Ground-state bootstrap of a triangle of quartic oscillators with a tail

On the whole of ℝ⁴, with ħ = 1, H = ½(p_x² + p_y² + p_z² + p_w²) + V and
  V = (x² + y² + z² + w²) + 0.5(x⁴ + y⁴ + z⁴ + w⁴) + 0.5[(x − z)² + (y − z)² + (z − w)²] + (x − y)⁴.
Bound the ground energy E₀ on both sides.

Bounds, including derived ones, are rounded outwards (lower ones down, upper ones up). Widths, growth factors and percentages come from the printed numbers, and keep two significant digits.

Expanded, V = 1.5x⁴ − 4x³y + 6x²y² − 4xy³ + 1.5y⁴ + 0.5z⁴ + 0.5w⁴ + 1.5x² − xz + 1.5y² − yz + 2.5z² − zw + 1.5w². The ground state is invariant under (x, y, z, w) → (−x, −y, −z, −w) and (x, y) → (y, x). The partial derivatives of V are
  V_x = 6x³ − 12x²y + 12xy² − 4y³ + 3x − z
  V_y = −4x³ + 12x²y − 12xy² + 6y³ + 3y − z
  V_z = 2z³ − x − y + 5z − w
  V_w = 2w³ − z + 3w
Stationarity, ⟨[H, O]⟩ = 0, gives
  O = xp_x: ⟨p_x²⟩ = 6⟨x⁴⟩ − 12⟨x³y⟩ + 12⟨x²y²⟩ − 4⟨xy³⟩ + 3⟨x²⟩ − ⟨xz⟩
  O = zp_z: ⟨p_z²⟩ = 2⟨z⁴⟩ − ⟨xz⟩ − ⟨yz⟩ + 5⟨z²⟩ − ⟨zw⟩
  O = wp_w: ⟨p_w²⟩ = 2⟨w⁴⟩ − ⟨zw⟩ + 3⟨w²⟩
  O = xp_z − zp_x: −6⟨x³z⟩ + 12⟨x²yz⟩ − 12⟨xy²z⟩ + 2⟨xz³⟩ + 4⟨y³z⟩ − ⟨x²⟩ − ⟨xy⟩ + 2⟨xz⟩ − ⟨xw⟩ + ⟨z²⟩ = 0
  O = xp_w − wp_x: −6⟨x³w⟩ + 12⟨x²yw⟩ − 12⟨xy²w⟩ + 2⟨xw³⟩ + 4⟨y³w⟩ − ⟨xz⟩ + ⟨zw⟩ = 0
  O = yp_z − zp_y: 4⟨x³z⟩ − 12⟨x²yz⟩ + 12⟨xy²z⟩ − 6⟨y³z⟩ + 2⟨yz³⟩ − ⟨xy⟩ − ⟨y²⟩ + 2⟨yz⟩ − ⟨yw⟩ + ⟨z²⟩ = 0
So E₀ = ⟨ε⟩, with ε = 4.5x⁴ − 12x³y + 18x²y² − 12xy³ + 4.5y⁴ + 1.5z⁴ + 1.5w⁴ + 3x² − 2xz + 3y² − 2yz + 5z² − 2zw + 3w².

Every state has ⟨O†O⟩ ≥ 0, and the ground state also has ⟨O†[H, O]⟩ ≥ 0, as O cannot lower its energy. For O = ∂_x + W, with a polynomial W, these are ⟨P⟩ ≥ 0 and ⟨N⟩ ≥ 0, where
  P = xV_x + W² − W_x, N = ½V_xx − 2WV_x + 0.5|∇W|², and likewise in the other variables.

From below:
  O = ∂_x + 2.3x − 0.36y − 0.24z − 0.02w: P₁ = 6x⁴ − 12x³y + 12x²y² − 4xy³ + 8.29x² − 1.656xy − 2.104xz − 0.092xw + 0.1296y² + 0.1728yz + 0.0144yw + 0.0576z² + 0.0096zw + 0.0004w² − 2.3
  O = ∂_y − 0.36x + 2.3y − 0.24z − 0.02w: P₂ = −4x³y + 12x²y² − 12xy³ + 6y⁴ + 0.1296x² − 1.656xy + 0.1728xz + 0.0144xw + 8.29y² − 2.104yz − 0.092yw + 0.0576z² + 0.0096zw + 0.0004w² − 2.3
  O = ∂_z − 0.24x − 0.24y + 2.3z − 0.24w: P₃ = 2z⁴ + 0.0576x² + 0.1152xy − 2.104xz + 0.1152xw + 0.0576y² − 2.104yz + 0.1152yw + 10.29z² − 2.104zw + 0.0576w² − 2.3
  O = ∂_w − 0.02x − 0.02y − 0.24z + 1.9w: P₄ = 2w⁴ + 0.0004x² + 0.0008xy + 0.0096xz − 0.076xw + 0.0004y² + 0.0096yz − 0.076yw + 0.0576z² − 1.912zw + 6.61w² − 1.9
  ε − 0.5P₁ − 0.5P₂ − 0.5P₃ − 0.5P₄ = 1.5x⁴ − 4x³y + 6x²y² − 4xy³ + 1.5y⁴ + 0.5z⁴ + 0.5w⁴ − 1.2388x² + 1.598xy + 0.0128xz + 0.0192xw − 1.2388y² + 0.0128yz + 0.0192yw − 0.2314z² − 0.0016zw − 0.3342w² + 4.4
This is 4.03 plus a sum of squares, whose exact Gram matrix has size 11.
Hence E₀ ≥ 4.03.

From above:
  O = ∂_x + 3.2x − 0.3y: N₅ = −38.4x⁴ + 80.4x³y − 84x²y² + 32.8xy³ − 2.4y⁴ − 10.2x² − 10.2xy + 6.4xz + 6y² − 0.6yz + 6.665
  O = ∂_y − 0.3x + 3.2y: N₆ = −2.4x⁴ + 32.8x³y − 84x²y² + 80.4xy³ − 38.4y⁴ + 6x² − 10.2xy − 0.6xz − 10.2y² + 6.4yz + 6.665
  O = ∂_z + 2.6z: N₇ = −10.4z⁴ + 5.2xz + 5.2yz − 23z² + 5.2zw + 5.88
  O = ∂_w + 2.2w: N₈ = −8.8w⁴ + 4.4zw − 10.2w² + 3.92
  −ε − 0.17N₅ − 0.17N₆ − 0.2N₇ − 0.25N₈ = 2.436x⁴ − 7.244x³y + 10.56x²y² − 7.244xy³ + 2.436y⁴ + 0.58z⁴ + 0.7w⁴ − 2.286x² + 3.468xy − 0.026xz − 2.286y² − 0.026yz − 0.4z² − 0.14zw − 0.45w² − 4.4221
This is −5.19 plus a sum of squares, whose exact Gram matrix has size 9.
Hence E₀ ≤ 5.19.

Give weight 1 to x, y, z and w and weight 2 to each momentum. Both conditions, for all O up to a total weight, and stationarity, for products of two such O, form a semidefinite program in the moments. Its least and greatest ⟨H⟩ bound E₀, and its duals are checked exactly. The width between the bounds is relative to the zero-point energy, E₀ − min V ≈ 4.43.

constraints | free moments | lower | upper | width | seconds
⟨V⟩ with position moments only | 29 | 0 | none | — | 0.05
weight 2, without ⟨O†[H, O]⟩ ≥ 0 | 26 | 4.06 | none | — | 0.07
weight 2 (19 operators) | 26 | 4.06 | 4.99 | 0.21 | 0.1
weight 3 (55 operators) | 88 | 4.4237 | 4.451 | 0.0062 | 0.7
weight 4 (140 operators) | 228 | 4.4254361 | 4.42567 | 5.3×10⁻⁵ | 20

Trial states give E₀ ≤ 4.56 (Hartree product) and E₀ ≤ 4.4254416 (15 oscillator states a variable). The bootstrap's upper bound passes the first at weight 3.

With constraints left out at weight 3, each bound's distance from the opposite end of the best interval, [4.4254361, 4.4254416], grows by the factor in brackets:

restriction | lower | upper
no O above weight 2 mixes variables | 4.386 (×23) | 4.514 (×3.5)
no O above weight 2 mixes three variables | 4.4237 (×1.0) | 4.451 (×1.0)
⟨O†O⟩ only to weight 2 | 4.06 (×210) | 4.99 (×22)
no O of weight 3 acts on x or y | 4.17 (×150) | 4.85 (×17)
no O of weight 3 acts on w | 4.361 (×37) | 4.54 (×4.5)

The same constraints bound other means. The further columns are uncertified.

mean of | certified at weight 3 | a loose optimum at weight 2, without ⟨O†[H, O]⟩ ≥ 0 | Hartree product state
x² | [0.2006, 0.2031] | 0.2276 | 0.18
z² | [0.2085, 0.2096] | 0.23 | 0.20
w² | [0.2408, 0.2431] | 0.27 | 0.24
xy | [0.0493, 0.0519] | 0.039 | 0 within 10⁻⁴
zw | [0.02192, 0.02291] | 0.030 | 0 within 10⁻⁴
yw | [0.00344, 0.00443] | 0.0058 | 0 within 10⁻⁴
x⁴ | [0.1178, 0.1211] | 0.1021 | 0.088
p_x² | [1.335, 1.352] | 1.14 | 1.43

The loose optimum has ⟨x⁴⟩/⟨x²⟩² = 1.97, while the true ratio is in [2.85, 3.01]. O = x + y + 0.92z + 0.8w − 0.03x³ − 0.03x²y − 0.03xy² − 0.03y³ has zero mean, ⟨O[H, O]⟩ ≤ 1.6908 and ⟨O²⟩ ≥ 0.9339, so E₁ − E₀ ≤ 1.811 (diagonalization gives 1.795). A Gaussian with variances 0.17, 0.17, 0.2 and 0.24 gives E₀ ≤ 4.567, above the best upper bound by 3.2% of the zero-point energy.